Local energies for the Bose–Hubbard model on a Möbius ladder of four rungs

The bonds ⟨ij⟩ are 1–2, 1–5, 1–8, 2–3, 2–6, 3–4, 3–7, 4–5, 4–8, 5–6, 6–7, 7–8. N bosons have H = −Σ t(bᵢ†bⱼ + bⱼ†bᵢ) + Σ U nᵢ(nᵢ − 1)/2. Enclose the lowest eigenvalue E₀ for
  (a) N = 3; t = 3; U = −1
  (b) N = 3; t = 1; U = 1

Bounds are rounded outwards (lower ones down, upper ones up). Percentages come from the rounded numbers as printed.

(a) Use the symmetric wavefunction ψ of the N positions, labelled by the sites' occupations. A hop from a site with n bosons then carries a factor n. No off-diagonal element is positive, so by Perron–Frobenius some ground state is nonnegative and has every symmetry. Up to the site permutations (1 2 3 4 5 6 7 8) and (1 3)(4 8)(5 7), the amplitudes (with their weights) are ψ₁ on 30000000 (8), ψ₂ on 21000000 (48), ψ₃ on 20100000 (48), ψ₄ on 20010000 (48), ψ₅ on 20001000 (24), ψ₆ on 11100000 (48), ψ₇ on 11010000 (96), ψ₈ on 11001000 (96), ψ₉ on 10101000 (48), ψ₁₀ on 10100100 (48). The weight w counts the configurations that share an amplitude, times N!/Π nᵢ!. H is symmetric for the squared norm Σ wψ², and ⟨H⟩ = Σ wψ(Hψ)/Σ wψ². On the amplitudes, H acts as
  (Hψ)₁ = −3ψ₁ − 18ψ₂ − 9ψ₅
  (Hψ)₂ = −3ψ₁ − 7ψ₂ − 3ψ₃ − 3ψ₄ − 6ψ₆ − 6ψ₈
  (Hψ)₃ = −3ψ₂ − 4ψ₃ − 3ψ₄ − 6ψ₆ − 6ψ₇ − 6ψ₉
  (Hψ)₄ = −3ψ₂ − 3ψ₃ − ψ₄ − 3ψ₅ − 6ψ₇ − 12ψ₈
  (Hψ)₅ = −3ψ₁ − 6ψ₄ − 7ψ₅ − 12ψ₈
  (Hψ)₆ = −6ψ₂ − 6ψ₃ − 12ψ₇ − 3ψ₁₀
  (Hψ)₇ = −3ψ₃ − 3ψ₄ − 6ψ₆ − 6ψ₇ − 3ψ₈ − 3ψ₉ − 3ψ₁₀
  (Hψ)₈ = −3ψ₂ − 6ψ₄ − 3ψ₅ − 3ψ₇ − 6ψ₈ − 3ψ₉ − 3ψ₁₀
  (Hψ)₉ = −6ψ₃ − 6ψ₇ − 6ψ₈ − 3ψ₉ − 6ψ₁₀
  (Hψ)₁₀ = −3ψ₆ − 6ψ₇ − 6ψ₈ − 6ψ₉ − 6ψ₁₀
The row sums are −30, −28, −28, −28, −28, −27, −27, −27, −27, −27, so E₀ ≥ −30 (Gershgorin).

For any positive ψ, the lowest level is a weighted average of the entry-by-entry ratios Hψ/ψ, as the overlap of ψ with that nonnegative ground state shows. So the least ratio is a lower bound (Barta), while ⟨H⟩ is an upper bound. ψ = (6, 5, 5, 5, 5, 5, 5, 5, 5, 5) gives Hψ = (−153, −143, −140, −140, −143, −135, −135, −135, −135, −135), with ratios −25.5, −28.6, −28, −28, −28.6, −27, −27, −27, −27, −27. The least gives E₀ ≥ −143/5 = −28.6, and ⟨H⟩ = (−7344 − 34320 − 33600 − 33600 − 17160 − 32400 − 64800 − 64800 − 32400 − 32400)/(288 + 1200 + 1200 + 1200 + 600 + 1200 + 2400 + 2400 + 1200 + 1200) ≤ −27.3761.

ψ = (20, 18, 18, 18, 18, 17, 17, 17, 17, 17) gives Hψ = (−546, −498, −486, −486, −498, −471, −465, −471, −465, −459), with ratios of about −27.3, −27.67, −27, −27, −27.67, −27.71, −27.35, −27.71, −27.35, −27. The least gives E₀ ≥ −471/17 ≥ −27.7059, and ⟨H⟩ = (−87360 − 430272 − 419904 − 419904 − 215136 − 384336 − 758880 − 768672 − 379440 − 374544)/(3200 + 15552 + 15552 + 15552 + 7776 + 13872 + 27744 + 27744 + 13872 + 13872) ≤ −27.3914.

Hence −27.7059 ≤ E₀ ≤ −27.3914, a gap of 1.3% of the trial energy's depth below the best unsymmetrized configuration (at −3). Numerically (uncertified) E₀ ≈ −27.3949, so the lower bound has 99% of the slack.

(b) Now
  (Hψ)₁ = 3ψ₁ − 6ψ₂ − 3ψ₅
  (Hψ)₂ = −ψ₁ − ψ₂ − ψ₃ − ψ₄ − 2ψ₆ − 2ψ₈
  (Hψ)₃ = −ψ₂ − ψ₄ − 2ψ₆ − 2ψ₇ − 2ψ₉
  (Hψ)₄ = −ψ₂ − ψ₃ + ψ₄ − ψ₅ − 2ψ₇ − 4ψ₈
  (Hψ)₅ = −ψ₁ − 2ψ₄ − ψ₅ − 4ψ₈
  (Hψ)₆ = −2ψ₂ − 2ψ₃ − 4ψ₇ − ψ₁₀
  (Hψ)₇ = −ψ₃ − ψ₄ − 2ψ₆ − 2ψ₇ − ψ₈ − ψ₉ − ψ₁₀
  (Hψ)₈ = −ψ₂ − 2ψ₄ − ψ₅ − ψ₇ − 2ψ₈ − ψ₉ − ψ₁₀
  (Hψ)₉ = −2ψ₃ − 2ψ₇ − 2ψ₈ − ψ₉ − 2ψ₁₀
  (Hψ)₁₀ = −ψ₆ − 2ψ₇ − 2ψ₈ − 2ψ₉ − 2ψ₁₀
The row sums are −6, −8, −8, −8, −8, −9, −9, −9, −9, −9, so E₀ ≥ −9.

ψ = (12, 15, 17, 16, 15, 18, 19, 18, 19, 19) gives Hψ = (−99, −132, −143, −141, −131, −159, −163, −155, −165, −168), with ratios of about −8.25, −8.8, −8.41, −8.81, −8.73, −8.83, −8.58, −8.61, −8.68, −8.84. The least gives E₀ ≥ −168/19 ≥ −8.8422, and ⟨H⟩ = (−9504 − 95040 − 116688 − 108288 − 47160 − 137376 − 297312 − 267840 − 150480 − 153216)/(1152 + 10800 + 13872 + 12288 + 5400 + 15552 + 34656 + 31104 + 17328 + 17328) ≤ −8.6713.

ψ = (53, 69, 75, 73, 68, 83, 85, 81, 86, 88) gives Hψ = (−459, −598, −650, −633, −591, −716, −739, −704, −744, −763), with ratios of about −8.66, −8.67, −8.67, −8.67, −8.69, −8.63, −8.69, −8.69, −8.65, −8.67. The least gives E₀ ≥ −739/85 ≥ −8.6942, and ⟨H⟩ = (−194616 − 1980576 − 2340000 − 2218032 − 964512 − 2852544 − 6030240 − 5474304 − 3071232 − 3222912)/(22472 + 228528 + 270000 + 255792 + 110976 + 330672 + 693600 + 629856 + 355008 + 371712) ≤ −8.6730.

Hence −8.6942 ≤ E₀ ≤ −8.6730, a gap of 0.24% of the trial energy's depth below the best unsymmetrized configuration (at 0). Numerically E₀ ≈ −8.6731, so the lower bound has over 99% of the slack.